Bose–Bose mixture on the breathing kagome lattice at filling 1 + 1

Each site of the infinite breathing kagome lattice (up and down triangles share corners) holds any number of bosons a and b, with n = n_a + n_b. A site has 2 up bonds and 2 down bonds.
H = −Σ_up K_ij − 2 Σ_down K_ij + Σ u_i, with K_ij = a_i†a_j + b_i†b_j + h.c. and u = 5n_a(n_a − 1) + 5n_b(n_b − 1) + 15n_a n_b.
Bound e, the lowest energy per site at mean density ⟨n_a⟩ = 1 and ⟨n_b⟩ = 1.

Bounds and percentage ranges are rounded outwards (lower ends down, upper ends up). Gaps and other percentages come from the printed numbers.

Anderson's bound writes H as a sum of overlapping cluster Hamiltonians h, each at least its lowest level. A chemical potential handles the density: replacing u by v = u − 8n shifts e by −16. Each h conserves N = Σ n, so small N can be diagonalized (levels at or near the minimum are rounded down, to certified floors). For the tail of large N, h is bounded by a sum of one-site floors, since ±K_ij ≤ n_i + n_j, and minimizing over the composition gives u ≥ 5n² − 5n.
An up bond has h = −K₁₂ + (1/6)(v₁ + v₂). On |ab, ab⟩, |a², b²⟩, |ab², a⟩, |a²b, b⟩, |a²b², 0⟩ (symmetrized) it is [−1/3, 0, −2, −2, 0; 0, −2, −√2, −√2, 0; −2, −√2, 4/3, 0, −√2; −2, −√2, 0, 4/3, −√2; 0, 0, −√2, −√2, 8]. For N = 0…5 the lowest levels, with their (N_a, N_b), are 0, −2.333 (1, 0), −4 (2, 0), −4.846 (3, 0), −4.8958 (4, 0), −4.126 (5, 0). For whole n the floor is (5/6)n² − (19/6)n ≥ n − 5 on each end, so h ≥ N − 10, which is at least −4 from N = 6 on.
A down bond has 2 times the h of an up bond.
So e ≥ 16 − 4.8958 − 9.7916 ≥ 1.312.

Trial states bound e from above. The best Gutzwiller product of one-site states that was found without phase separation has probabilities P(0), P(1), … ≈ 0.014, 0.234, 0.516, 0.211, 0.024, 0.001, <0.001, … with |⟨a⟩| = 0.86 and |⟨b⟩| = 0.86. From its unrounded amplitudes, on-site energy 14.6149 and hopping −8.8846 give e ≤ 5.731. Products of clusters of 2 sites, holding 1/6 of the up bonds and 1/3 of the down bonds, give 4.959. Separating the species, each at density 2, in a cluster product, gives 1/2 × 3.017 + 1/2 × 3.017, or e ≤ 3.017.

In the table, a cluster's bonds first have equal weights within a class, each with its share of its ends. Then each u, n_a, n_b and bond gets its own weight. The chemical potential is optimized for every entry. Sectors up to the listed N are certified one by one, on symmetric states, which hold the lowest level by Perron–Frobenius. Gaps from the reweighted bounds to 3.017 are relative to T = 10.2, the size of the hopping energy in the phase-separated state.
clusters | sites | N ≤ | states in the largest sector | e ≥ (equal) | e ≥ (reweighted) | gap | seconds
bonds | 2, 2 | 18 | 50 | 1.312 | 1.312 | 17% | 1
pairs of adjacent bonds of one class | 3, 3 | 10 | 225 | 1.995 | 2.039 | 9.6% | 2
triangles | 3, 3 | 10 | 78 | 2.039 | 2.039 | 9.6% | 0.6

For the triangles, leaving the weights of n or of u unoptimized gives 2.039 or 2.039. With all weights free, also making equivalent sites agree on every P(n) up to n = 5 adds nothing visible. Thus 2.039 ≤ e ≤ 3.017, and the Gutzwiller bound is too high by 26% to 37% of T.

With the hopping scaled by s, using reweighted triangles:
s | e ≥ | Gutzwiller e ≤
1/4 | 9.181 | 10.001
1/2 | 7.135 | 9.446
3/4 | 4.670 | 7.812
5/4 | −0.682 | 3.411
3/2 | −3.461 | 0.945
2 | −9.130 | −4.256
As e is concave in s, the true hopping energy at s = 1 is at least (−9.13 − 3.017)/1 = −12.147 and at most (3.017 − 7.135)/0.5 = −8.236.